Ternary alloy on the lattice of A15 chains: how to share the energy among clusters

The infinite lattice of A15 chains has sites (0,2,−1), (2,−1,0), (2,1,0), (0,2,1), (−1,0,2), (1,0,2), repeated with periods (4,0,0), (0,4,0) and (0,0,4), with metric R² = x² + y² + z². Each site holds an atom X, Y or Z. An X or Y has the energy −μ, and a pair of them has V, labelled by its symmetry class and species. Z has no energy.

class | R² | example | pairs per site
1 | 4 | (2,−1,0) to (2,1,0) | 1
2 | 6 | (2,1,0) to (0,2,1) | 4

Bound the ground-state energy per site, E₀, for (V₁_XX, V₁_YY, V₁_XY, V₂_XX, V₂_YY, V₂_XY, μ_X, μ_Y) = (3, 3, −2, 1, 1, 2, 12, 8), (5, 3, 4, 3, 3, 2, 18, 17) and (5, 3, 4, 1, 1, 2, 8, 13).

With θ and P the fractions of sites and of ordered pairs that hold those species, the energy per site is E = V₁_XX P₁_XX + V₁_YY P₁_YY + 2V₁_XY P₁_XY + 4V₂_XX P₂_XX + 4V₂_YY P₂_YY + 8V₂_XY P₂_XY − μ_X θ_X − μ_Y θ_Y. If a cluster's energy ε averages to E over its symmetry images, then E₀ ≥ min ε. Equal shares divide each coefficient by the number of such terms in the cluster. Optimized shares, from a linear program, move weight between terms that are congruent under the lattice's symmetries. Consistent marginals also allow differences of congruent products that are not in H, which average to zero too. Every bound is checked exactly on all states. The clusters need not be nested, and a site's letter also stands for its value.

sites | cluster | terms in θ_X, θ_Y, P₁_XX, P₁_YY, P₁_XY, P₂_XX, P₂_YY, P₂_XY | states up to symmetry
4 | a (2,−1,0), b (2,1,0), c (1,0,2), d (3,0,2) | 4, 4, 2, 2, 4, 4, 4, 8 | 21
5 | a (−2,1,0), b (2,1,0), c (−2,3,0), d (2,3,0), e (0,2,1) | 5, 5, 2, 2, 4, 4, 4, 8 | 81
6 | a (0,2,−1), b (−2,1,0), c (2,1,0), d (−2,3,0), e (2,3,0), f (0,2,1) | 6, 6, 3, 3, 6, 8, 8, 16 | 162
8 | a (0,2,−1), b (4,2,−1), c (−2,1,0), d (2,1,0), e (−2,3,0), f (2,3,0), g (0,2,1), k (4,2,1) | 8, 8, 4, 4, 8, 12, 12, 24 | 1035

The 4-site cluster can be checked by hand. The table below lists its states up to symmetry, with their sums of the terms in θ_X, θ_Y, P₁_XX, P₁_YY, P₁_XY, P₂_XX, P₂_YY, P₂_XY, and their energies.
For (3, 3, −2, 1, 1, 2, 12, 8), equal shares for (θ_X, θ_Y, P₁_XX, P₁_YY, P₁_XY, P₂_XX, P₂_YY, P₂_XY) are (−3, −2, 3/2, 3/2, −1, 1, 1, 2), which gives ε₁ ≥ −6.
For (5, 3, 4, 3, 3, 2, 18, 17), equal shares are (−9/2, −17/4, 5/2, 3/2, 2, 3, 3, 2), which gives ε₂ ≥ −15/2.
For (5, 3, 4, 1, 1, 2, 8, 13), equal shares are (−2, −13/4, 5/2, 3/2, 2, 1, 1, 2), which gives ε₃ ≥ −25/4.

abcd | sums of its terms | 2ε₁ | 4ε₂ | 4ε₃
ZZZZ | 0, 0, 0, 0, 0, 0, 0, 0 | 0 | 0 | 0
ZZZX | 1, 0, 0, 0, 0, 0, 0, 0 | −6 | −18 | −8
ZZZY | 0, 1, 0, 0, 0, 0, 0, 0 | −4 | −17 | −13
ZZXX | 2, 0, 1, 0, 0, 0, 0, 0 | −9 | −26 | −6
ZZXY | 1, 1, 0, 0, 1, 0, 0, 0 | −12 | −27 | −13
ZZYY | 0, 2, 0, 1, 0, 0, 0, 0 | −5 | −28 | −20
ZXZX | 2, 0, 0, 0, 0, 1, 0, 0 | −10 | −24 | −12
ZXZY | 1, 1, 0, 0, 0, 0, 0, 1 | −6 | −27 | −13
ZXXX | 3, 0, 1, 0, 0, 2, 0, 0 | −11 | −20 | −6
ZXXY | 2, 1, 0, 0, 1, 1, 0, 1 | −12 | −25 | −9
ZXYY | 1, 2, 0, 1, 0, 0, 0, 2 | −3 | −30 | −12
ZYZY | 0, 2, 0, 0, 0, 0, 1, 0 | −6 | −22 | −22
ZYXX | 2, 1, 1, 0, 0, 0, 0, 2 | −5 | −27 | −3
ZYXY | 1, 2, 0, 0, 1, 0, 1, 1 | −10 | −24 | −14
ZYYY | 0, 3, 0, 1, 0, 0, 2, 0 | −5 | −21 | −25
XXXX | 4, 0, 2, 0, 0, 4, 0, 0 | −10 | −4 | 4
XXXY | 3, 1, 1, 0, 1, 2, 0, 2 | −9 | −13 | 5
XXYY | 2, 2, 1, 1, 0, 0, 0, 4 | 2 | −22 | 6
XYXY | 2, 2, 0, 0, 2, 1, 1, 2 | −12 | −14 | −2
XYYY | 1, 3, 0, 1, 1, 0, 2, 2 | −5 | −15 | −9
YYYY | 0, 4, 0, 2, 0, 0, 4, 0 | −2 | −8 | −24

For (3, 3, −2, 1, 1, 2, 12, 8), take species Y where x − y ≡ 3 mod 4; species X for 1; otherwise species Z (6-site cell). Its moments (θ_X, θ_Y, P₁_XX, P₁_YY, P₁_XY, P₂_XX, P₂_YY, P₂_XY) are (1/3, 1/3, 0, 0, 1/3, 1/12, 1/12, 1/12), so E₀ ≤ −6. The table gives a lowest state of each cluster under equal shares, and its lower bounds. Gaps, in brackets, are relative to the ordering energy (a uniformly random configuration’s energy minus this one’s), −34/9 + 6 = 20/9. Consistent marginals gain nothing over optimized shares on these clusters. An entry “same” repeats the bound to its left.

sites | lowest state | equal | optimized
4 | ZZXY | −6 | same
5 | XXYYZ | −10 (180%) | −32/5 (18%)
6 | ZXXYYZ | −8 (90%) | −6
8 | ZXXXYYZY | −7 (45%) | −6

So E₀ = −6. On 5 sites equal shares pick XXYYZ, which, averaged over the cluster's symmetries, gives ⟨aʸ⟩ = 1/2 but ⟨eʸ⟩ = 0 (aˣ is 1 if a holds X, and otherwise 0), although these are congruent.

For (5, 3, 4, 3, 3, 2, 18, 17), take species Y where 2x + y + z ≡ 0, 4 mod 8; species X for 1, 3; otherwise species Z (12-site cell). Its moments are (1/3, 1/3, 1/6, 1/3, 0, 0, 0, 1/6), so E₀ ≤ −43/6. Gaps, in brackets, are relative to the ordering energy, −49/9 + 43/6 = 31/18. Consistent marginals gain nothing over optimized shares on these clusters.

sites | lowest state | equal | optimized
4 | ZXYY | −15/2 (19%) | same
5 | YYYYZ | −53/5 (199%) | −23/3 (29%)
6 | ZYYYYZ | −28/3 (126%) | −15/2 (19%)
8 | ZZYYYYZX | −95/12 (44%) | −15/2 (19%)

So −15/2 ≤ E₀ ≤ −43/6.

For (5, 3, 4, 1, 1, 2, 8, 13), take species Z at (1,0,−2), (−2,−1,0), (2,5,0), (0,2,1), (3,0,2), (0,−2,3); otherwise species Y, with periods (4,4,4), (4,−4,4), (−4,4,4) (24-site cell). Its moments are (0, 3/4, 0, 1/2, 0, 0, 1/2, 0), so E₀ ≤ −25/4. Gaps, in brackets, are relative to the ordering energy, −23/9 + 25/4 = 133/36. Consistent marginals gain nothing over optimized shares on these clusters.

sites | lowest state | equal | optimized
4 | ZYYY | −25/4 | same
5 | YYYYZ | −37/5 (31%) | −19/3 (2.3%)
6 | ZYYYYY | −41/6 (16%) | −25/4
8 | ZYYZYYYY | −79/12 (9.0%) | −25/4

So E₀ = −25/4.

The linear programs for the two largest clusters took 0.07 s on 6 sites and 0.6 s on 8 sites.